Seven pairs in 14 random-matrix levels, with repulsive pairing

A grain has 14 twofold levels at ε₁, …, ε₁₄ = 0, 0.9, 1.6, 2.7, 3.1, 4.5, 5.8, 7.2, 7.9, 8.8, 9.2, 10.7, 12.1, 13. With b_i† creating a pair in level i and n_i = b_i†b_i = 0 or 1, H = Σ 2ε_i n_i − Σ G_ij b_i†b_j, where G_ij = −3 for all i and j. Bound the lowest energy E of 14 electrons that are all paired (3,432 states).

After allowing for any numerical error, bounds are rounded outwards (lower ones down, upper ones up). Gaps come from the printed numbers.

The best single filling of seven levels gives E ≤ 37.2 + 21 = 58.2. Second-order perturbation theory lowers that by 3²/2.8 + 3²/4.2 + 3²/5.4 + 3²/6 + … (49 terms) ≈ 38.251, to 19.949, which the bounds below show to be under E. ⟨H⟩ is linear in the positive matrix P_ij = ⟨b_i†b_j⟩ of trace 7, and a single pair's energies are ≥ 0.42, 2.25, 3.87, 5.75, …, so E ≥ 7·0.42 = 2.94. Yang's cap of 7·8/14 = 4 on P's eigenvalues gives E ≥ 4·0.42 + 3·2.25 ≥ 8.43.

Projected BCS gives E ≤ 48.974 and diagonalization gives E ≤ 47.820, a gain of 10.38 on the single filling, and gaps are shares of that. Minimizing ⟨H⟩ under more and more conditions that every state obeys (⪰ 0 marks a Gram matrix) gives lower bounds:
(1) P ⪰ 0, ⟨n_i⟩ ≤ 1 and Σ⟨n_i⟩ = 7 (105 moments, 30 ms): E ≥ 37.199, gap 102%. This optimum has |P(1,2)| = 0.22, above √((1 − ⟨n₁⟩)(1 − ⟨n₂⟩)) = √((1 − 1.00)(1 − 1.00)), which (2) forbids.
(2) Holes, ⟨b_i b_j†⟩ ⪰ 0 (105 moments, 40 ms): E ≥ 47.585, gap 2.3%.
(3) Positive density matrices for all 91 sets of two levels (196 moments, 0.2 s): E ≥ 47.585, no gain to these digits.
(4) ⟨n_i n_j⟩ ⪰ 0 and Σ_j ⟨n_i n_j⟩ = 7⟨n_i⟩ (196 moments, 0.2 s): E ≥ 47.615, gap 2.0%. This optimum violates (5), with the eigenvalue −0.043 at k = 8.
(5) The 28 matrices ⟨m b_i†b_j + (1 − m) b_j b_i†⟩ ⪰ 0, with m = n_k or 1 − n_k and i, j ≠ k (196 moments, 0.4 s): E ≥ 47.622, gap 1.9%.
(6) Both halves of (5) separately, with Σ_(k≠i,j) ⟨n_k b_i†b_j⟩ = 6 P_ij for i ≠ j (1,288 moments, 2 s): E ≥ 47.718, gap 0.98%.
At (5), dropping (2) gives 46.992, (3) gives 47.585 and (4) gives 47.585.

Some of the moments at some of these optima (uncertified), beside the trial states':
optimum | (1) | (2) | (4) | (6) | projected BCS | diagonalization
⟨n₁⟩ | 1.00 | 0.97 | 0.97 | 0.97 | 0.98 | 0.97
⟨n₄⟩ | 1.00 | 0.96 | 0.96 | 0.96 | 0.97 | 0.96
⟨n₅⟩ | 1.00 | 0.95 | 0.96 | 0.95 | 0.97 | 0.96
⟨n₆⟩ | 1.00 | 0.94 | 0.94 | 0.94 | 0.96 | 0.94
⟨n₇⟩ | 1.00 | 0.91 | 0.89 | 0.90 | 0.95 | 0.91
⟨n₈⟩ | 0.00 | 0.08 | 0.10 | 0.09 | 0.04 | 0.08
⟨n₉⟩ | 0.00 | 0.06 | 0.07 | 0.07 | 0.04 | 0.06
⟨n₁₀⟩ | 0.00 | 0.05 | 0.05 | 0.05 | 0.03 | 0.05
⟨n₁₁⟩ | 0.00 | 0.05 | 0.05 | 0.05 | 0.03 | 0.05
⟨n₁₄⟩ | 0.00 | 0.03 | 0.03 | 0.02 | 0.02 | 0.02
P(7,1) | −0.14 | 0.05 | 0.04 | 0.04 | 0.03 | 0.04
P(7,6) | −0.21 | 0.07 | 0.07 | 0.07 | 0.04 | 0.06
P(7,8) | 0.00 | −0.20 | −0.25 | −0.21 | −0.10 | −0.19
P(7,9) | 0.00 | −0.15 | −0.16 | −0.15 | −0.09 | −0.14
P(7,14) | 0.00 | −0.06 | −0.06 | −0.06 | −0.07 | −0.06
P's top eigenvalue | 1.23 | 1.55 | 1.53 | 1.51 | 1.34 | 1.48

In all, E is 47.718 to 47.820, with the lower bound from step (6), whose own certificate isn't printed. Other sectors are bounded by separate runs of step (6) and of the trial states. A single electron added to level 8 blocks it and brings ε = 7.2, for an energy of 56.250 to 56.336, while 7 pairs have 47.718 to 47.820 and 8 have 65.184 to 65.284. The first minus the mean of the other two, an odd–even difference, is −0.302 to −0.115, so this odd state lies below the paired states' mean.